Two protons and two neutrons in the 0d5/2 shell with an attraction in J = 4 pairs alone: bounds on the lowest I = 0, T = 0 level

Two protons and two neutrons occupy one j = 5/2 orbit, a finite basis of 12 states. In MeV,
H = −n₄,
where n_J counts the pairs of angular momentum J = 0, …, 5 (isospin 1 for even J, 0 for odd). The lowest level thus has as many J = 4 pairs as its quantum numbers permit. Bound E, the lowest of the two levels with total spin I = 0 and isospin T = 0.

After allowing for any numerical error, bounds are rounded outwards (lower ones down, upper ones up). Gaps and percentages come from the printed numbers.

⟨H⟩ depends only on the mean n_J ≥ 0, so minimizing it under any conditions that every state obeys bounds E from below. There are 4·3/2 = 6 pairs, so E ≥ 6·(−1) = −6. Written as a sum over pairs, T² fixes Y = n₀ + n₂ + n₄ at T(T + 1)/2 + 3·4·2/8 = 3. Likewise I² fixes X = 2 n₁ + 6 n₂ + 12 n₃ + 20 n₄ + 30 n₅ at I(I + 1) + 4·2·j(j + 1) = 70. These sum rules give −3.00, at n₁ = 13/5, n₃ = 2/5 and n₄ = 3.

The square of the rank-k multipole operator (k = 2, …, 5) can't be negative. Recoupled into pairs, it is G_k = 4 + 2 Σ R_k(J) n_J ≥ 0, with R_k(J) = −6(−1)^J{5/2 5/2 J; 5/2 5/2 k} (a 6j symbol). The isovector one (k ≥ 1) is G′_k = 12 + 2 (Σ_(J even) − 3 Σ_(J odd)) R_k(J) n_J ≥ 0. The SO(5) quasi-spin Casimir gives n₀ = [(4 − v)(14 − v)/4 + t(t + 1)]/6 at seniority v and reduced isospin t. State counting allows (v, t) = (0, 0) and (4, 0), with n₀ = 7/3 and 0, so n₀ ≤ 7/3.

Of these 10 inequalities the minimum violates two. Each step imposes the violated one that raises the bound most. Bounds come from the unrounded minima.
1. G′₂ = 12 + (70 n₀ − 138 n₁ + 7 n₂ + 87 n₃ − 35 n₄ − 75 n₅)/35 is −9/35 there. Imposing G′₂ ≥ 0 gives E ≥ −2.99, at n₀ ≈ 0.01622, n₁ = 95/37, n₃ = 16/37 and n₄ ≈ 2.984. In its place, G₃ (which was −0.048) would give −2.99.
2. G₃ = 4 − (210 n₀ + 66 n₁ − 87 n₂ − 79 n₃ + 95 n₄ − 25 n₅)/105 is −0.021 there. Imposing G₃ ≥ 0 gives E ≥ −2.99, at n₀ = 1/90, n₁ = 77/30, n₂ ≈ 0.00794, n₃ = 13/30 and n₄ ≈ 2.98.
Now all 10 hold. The linear program's multipliers give a certificate, in which no term after the first is negative in this sector. Using Σ n_J = 6,
H = −313/105 + (6/5) n₅ + (7/144) G′₂ + (11/80) G₃ − (253/1260) (Y − 3) − (211/4200) (X − 70) ≥ −313/105.
Leaving out one group at a time, the linear program falls by just 0.006 (before rounding) without the G′_k and by just 0.003 (before rounding) without the odd-rank G_k, and can spare seniority or the even-rank G_k.

Trial states in this sector bound E from above. The one of seniority 0, with n_J ≈ 2.33, 0.43, 0.24, 1.00, 0.43, 1.57, gives E ≤ −0.42. One of greatest G₂, with n_J ≈ 1.97, 0.86, 0.99, 0.14, 0.04, 2.00, gives E ≤ −0.03. The best I = 0, T = 0 vector in 29 determinants (40 ms), with n_J ≈ 0.67, 0.12, 0.83, 2.87, 1.50, 0.01, gives E ≤ −1.49. The best vector's excess of 1.50 MeV over −2.99 comes from the certificate's terms (multiplier times value in the unrounded state), led by (7/144)·18.6 for G′₂ (60%) and (11/80)·4.08 for G₃ (37%). The other 3% is rounding and smaller terms.

For O of the form a†a†a† (T1) or a†a†a (T2), the three-body terms of O†O + OO† ≥ 0 cancel, which leaves 25 matrix conditions on the n_J, of size ≤ 6. Step 2 violates nine, above all T2 at rank 1/2 and isospin 1/2. That one implies −67 n₀ − 102 n₁ + 171 n₂ + 250 n₃ − 50 n₄ + 21 n₅ ≥ 0, where step 2 has −302, and this cut alone gives −2.56. With all 25, a minimum (uncertified) has n_J ≈ 0.06, 1.85, 0.45, 1.15, 2.49, 0.00.
conditions | E ≥ | gap | time
sum rules | −3.00 | 151% | <1 ms
linear program | −2.99 | 150% | 1 ms
+ T1 | −2.99 | 150% | 20 ms
+ T2 | −2.50 | 101% | 30 ms
Gaps to the upper bound are shares of the 1 MeV spread of the pair energies. So −2.50 ≤ E ≤ −1.49 MeV, with the lower bound from the T2 row, whose own certificate isn't printed.

For 4 nucleons and I = 0, each isospin has its own value of Y, and so its own two lower bounds and upper bound:
T | levels | linear program | + T1, T2 | E ≤
0 | 2 | −2.99 | −2.50 | −1.49
2 | 1 | −3.00 | −3.00 | −2.99
This proves that T = 2 lies lowest, by at least 0.49 MeV.